15 pairs in 30 uncorrelated levels, with constant pairing

A grain has 30 twofold levels at ε₁, …, ε₃₀ = 0, 0, 0, 0.9, 2.6, 4.3, 5.4, 8.8, 9.8, 10, 12.1, 13.2, 14.2, 14.4, 15.1, 15.3, 15.4, 16.4, 17.6, 18.8, 21.2, 21.3, 21.6, 22.2, 22.8, 23, 24.7, 26.8, 27.8, 29. With b_i† creating a pair in level i and n_i = b_i†b_i = 0 or 1, H = Σ 2ε_i n_i − Σ G_ij b_i†b_j, where G_ij = 0.2 for all i and j. Bound the lowest energy E of 30 electrons that are all paired (1.6×10⁸ states).

After allowing for any numerical error, bounds are rounded outwards (lower ones down, upper ones up). Gaps come from the printed numbers.

The best single filling of 15 levels gives E ≤ 221.6 − 3 = 218.6. Second-order perturbation theory lowers that by 0.2²/0.4 + 0.2²/0.6 + 0.2²/1.8 + 0.2²/2 + … (225 terms) ≈ 0.675, to 217.925, which the bounds below show to be over E. ⟨H⟩ is linear in the positive matrix P_ij = ⟨b_i†b_j⟩ of trace 15, and a single pair's energies are ≥ −0.84, −0.01, −0.01, 1.62, …, so E ≥ 15·(−0.84) = −12.60. Yang's cap of 15·16/30 = 8 on P's eigenvalues gives E ≥ 8·(−0.84) + 7·(−0.01) ≥ −6.79.

Projected BCS gives E ≤ 217.260, a gain of 1.34 on the single filling, and gaps are shares of that. Minimizing ⟨H⟩ under more and more conditions that every state obeys (⪰ 0 marks a Gram matrix) gives lower bounds:
(1) P ⪰ 0, ⟨n_i⟩ ≤ 1 and Σ⟨n_i⟩ = 15 (465 moments, 0.3 s): E ≥ 163.806, gap 3989%. This optimum has |P(1,2)| = 1.00, above √((1 − ⟨n₁⟩)(1 − ⟨n₂⟩)) = √((1 − 1.00)(1 − 1.00)), which (2) forbids.
(2) Holes, ⟨b_i b_j†⟩ ⪰ 0 (465 moments, 0.3 s): E ≥ 216.413, gap 63%.
(3) Positive density matrices for all 435 sets of two levels (900 moments, 2 s): E ≥ 216.413, no gain to these digits.
(4) ⟨n_i n_j⟩ ⪰ 0 and Σ_j ⟨n_i n_j⟩ = 15⟨n_i⟩ (900 moments, 2 s): E ≥ 217.044, gap 16%.
(5) The 60 matrices ⟨m b_i†b_j + (1 − m) b_j b_i†⟩ ⪰ 0, with m = n_k or 1 − n_k and i, j ≠ k (900 moments, 5 s): E ≥ 217.044, no gain to these digits.
At (5), dropping (2) gives 217.018, (3) gives 216.460 and (4) gives 216.892.

Some of the moments at some of these optima (uncertified), beside the trial states':
optimum | (1) | (2) | (4) | projected BCS
⟨n₁⟩ | 1.00 | 1.00 | 1.00 | 1.00
⟨n₁₂⟩ | 1.00 | 0.92 | 0.96 | 0.96
⟨n₁₃⟩ | 0.76 | 0.72 | 0.90 | 0.89
⟨n₁₄⟩ | 0.63 | 0.61 | 0.86 | 0.86
⟨n₁₅⟩ | 0.37 | 0.50 | 0.56 | 0.56
⟨n₁₆⟩ | 0.32 | 0.50 | 0.34 | 0.34
⟨n₁₇⟩ | 0.30 | 0.50 | 0.28 | 0.28
⟨n₁₈⟩ | 0.18 | 0.19 | 0.07 | 0.07
⟨n₁₉⟩ | 0.11 | 0.06 | 0.03 | 0.03
⟨n₃₀⟩ | 0.01 | 0.002 | 0.001 | 0.001
P(15,1) | 0.61 | 0.03 | 0.02 | 0.02
P(15,14) | 0.48 | 0.44 | 0.18 | 0.20
P(15,16) | 0.34 | 0.50 | 0.37 | 0.32
P(15,17) | 0.33 | 0.50 | 0.32 | 0.30
P(15,30) | 0.06 | 0.03 | 0.02 | 0.02
P's top eigenvalue | 15.00 | 2.85 | 1.80 | 1.78

So E is 217.044 to 217.260, with the lower bound from step (4), whose own certificate isn't printed. Other sectors are bounded by separate runs of step (5) and of the trial states. With levels 15 and 16 blocked by single electrons (energy 15.1 + 15.3) and 14 pairs in the rest, the total is 218.405 to 218.476. Breaking that pair changes the energy by 1.145 to 1.432, against 0.2 without interaction. With levels 14 and 16 blocked by single electrons (energy 14.4 + 15.3) and 14 pairs in the rest, the total is 218.957 to 219.103. Breaking that pair changes the energy by 1.697 to 2.059, against 0.9 without interaction.